Sturmian bounds for H₁₂¹¹⁺ as a bicapped pentagonal antiprism

Nuclei 1–5 (charge 1) are at height z = 0.48, 1.02 from the z axis, at azimuths 0°, 72°, …, 288°; nuclei 6–10 (charge 1) are at height z = −0.48, 1.02 from the z axis, at azimuths 36°, 108°, …, 324°; nucleus 11 (charge 1) is at (0,0,1.2); nucleus 12 (charge 1) is at (0,0,−1.2). They are held fixed. An electron in ℝ³, at distances r₁, …, r₁₂ from them, has H = −½Δ − 1/r₁ − … − 1/r₁₂ in atomic units. We enclose its ground energy E.

Bounds are rounded outwards (lower ones down, upper ones up), and the ratios Mv/v up for E's lower bound and down for its upper one. Gaps and percentages of −E come from the printed bounds.

The point group D₅d makes the sites within {1–10} and {11,12} equivalent. The table gives the distances Rᵢⱼ, the potential of the other charges Zⱼ, and ⟨H⟩ (rounded up) in each nucleus's own 1s orbital. Distances, overlaps and matrices are shown rounded, but used unrounded.
site | to 1–10 | to 11,12 | Σ Zⱼ/Rᵢⱼ | 1s energy
1 | 1.15 (×2), 1.20 (×2), 1.91 (×2), 1.94 (×2), 2.25 | 1.25, 1.97 | 7.24 | −6.70
11 | 1.25 (×5), 1.97 (×5) | 2.4 | 6.97 | −6.56
Site 1 gives E ≤ −6.70, and merging all 12 units of charge gives E ≥ −72.

In the inner product of −½Δ + k²/2, k/rᵢ = Σₙ Pᵢₙ/n, where Pᵢₙ projects on the n² Sturmians of shell n about site i (hydrogen orbitals, all with exponent k). So H ≥ −k²/2 exactly when K = Σ ZᵢPᵢₙ/n is at most k (Birman–Schwinger). Past shell N, replacing 1/n by 1/(N+1) raises K and gives a lower bound on E, while replacing it by 0 gives an upper bound. As Σₙ Pᵢₙ = 1, either leaves a finite matrix.

For N = 1, K ≤ 6 + ½Σ ZᵢPᵢ₁, and that sum's nonzero eigenvalues are those of Mᵢⱼ = S(Rᵢⱼ)Zⱼ, with the overlap S(R) = (1+kR)e^(−kR). For a positive v, the top one lies between the least and greatest (Mv)ᵢ/vᵢ (Collatz–Wielandt). At k = 6.6, S(1.15) = 0.0044, S(1.20) = 0.0033, S(1.25) = 0.0024 and the rest are under 0.0005. With v = 1 the greatest ratio is 1.018. So K ≤ 6 + 1.018/2 ≤ 6.6, and E ≥ −21.78.
For the upper bound, K ≥ Σ ZᵢPᵢ₁. At k = 2.35, S(1.15) = 0.249, S(1.20) = 0.228, S(1.25) = 0.209, S(1.91) = 0.062, S(1.94) = 0.058, S(1.97) = 0.055, S(2.25) = 0.031 and S(2.4) = 0.024. Here are M, with its columns summed over equivalent sites, and a v:
M | 1–10 | 11,12 | v | Mv/v
1 | 2.225 | 0.265 | 2 | 2.357
11 | 1.323 | 1.024 | 1 | 3.670
So K reaches 2.357 ≥ 2.35, and E ≤ −2.76125.

More shells, with k tuned, give these bounds in interval arithmetic. Only functions invariant under D₅d are needed, as the ground state is positive.
N | functions | tail 12/(N+1) | lower | upper | gap/(−E) | time
1 | 2 | 6 | −21.2 | −2.8 | 206% | 30 ms
2 | 7 | 4 | −11.6 | −5.0 | 74% | 20 ms
3 | 16 | 3 | −9.38 | −6.97 | 27% | 20 ms
4 | 30 | 12/5 | −9.03 | −8.30 | 8.2% | 20 ms
6 | 78 | 12/7 | −8.966 | −8.926 | 0.45% | 30 ms
8 | 162 | 4/3 | −8.958 | −8.942 | 0.18% | 60 ms
12 | 473 | 12/13 | −8.9532 | −8.9482 | 0.056% | 0.3 s
16 | 1040 | 12/17 | −8.9523 | −8.9504 | 0.021% | 2.3 s
20 | 1940 | 4/7 | −8.95193 | −8.95099 | 0.011% | 10 s
From N = 12 to 20 the gap falls like N^−3.3. The upper bound passes site 1's −6.70 by N = 3. An uncertified Ritz calculation in 552 Gaussians gives −8.95147.

A cut only misprices the weight beyond it. Here, uncertified, are the N = 20 trial state's weights ⟨Pᵢₙ⟩ in percent, the Gaussians' ⟨1/rᵢ⟩ = −∂E/∂Zᵢ, and the same derivative of the N = 2 lower bound.
site | n=1 | 2 | 3 | 4 | 5 | 6 | n>6 | ⟨1/rᵢ⟩ | at N=2
1 | 5.8 | 18.6 | 31.7 | 27.8 | 12.3 | 2.8 | 1.0 | 0.855 | 1.66
11 | 4.2 | 15.5 | 30.8 | 30.8 | 14.5 | 3.1 | 1.1 | 0.801 | 1.55
So ⟨−½Δ⟩ ≈ −8.951 + 10×0.855 + 2×0.801 ≈ 1.2. Cutting only some sites from 12 shells to 2 drops the lower bound from −8.954 to −10.68 for {1–10} (19% of −E) and −9.224 for {11,12} (3.0%).

Changing the charge of {11,12}, at N = 12:
charge | E
0.25 | [−7.7833, −7.7786]
0.5 | [−8.1668, −8.1622]
0.75 | [−8.5564, −8.5517]
1 | [−8.9532, −8.9482]
1.25 | [−9.3586, −9.3531]
1.5 | [−9.7752, −9.7685]
E is concave in it, with slope −2⟨1/r₁₁⟩. So the chords from 1 to 0.75 and 1.25 prove 0.78 ≤ ⟨1/r₁₁⟩ ≤ 0.821.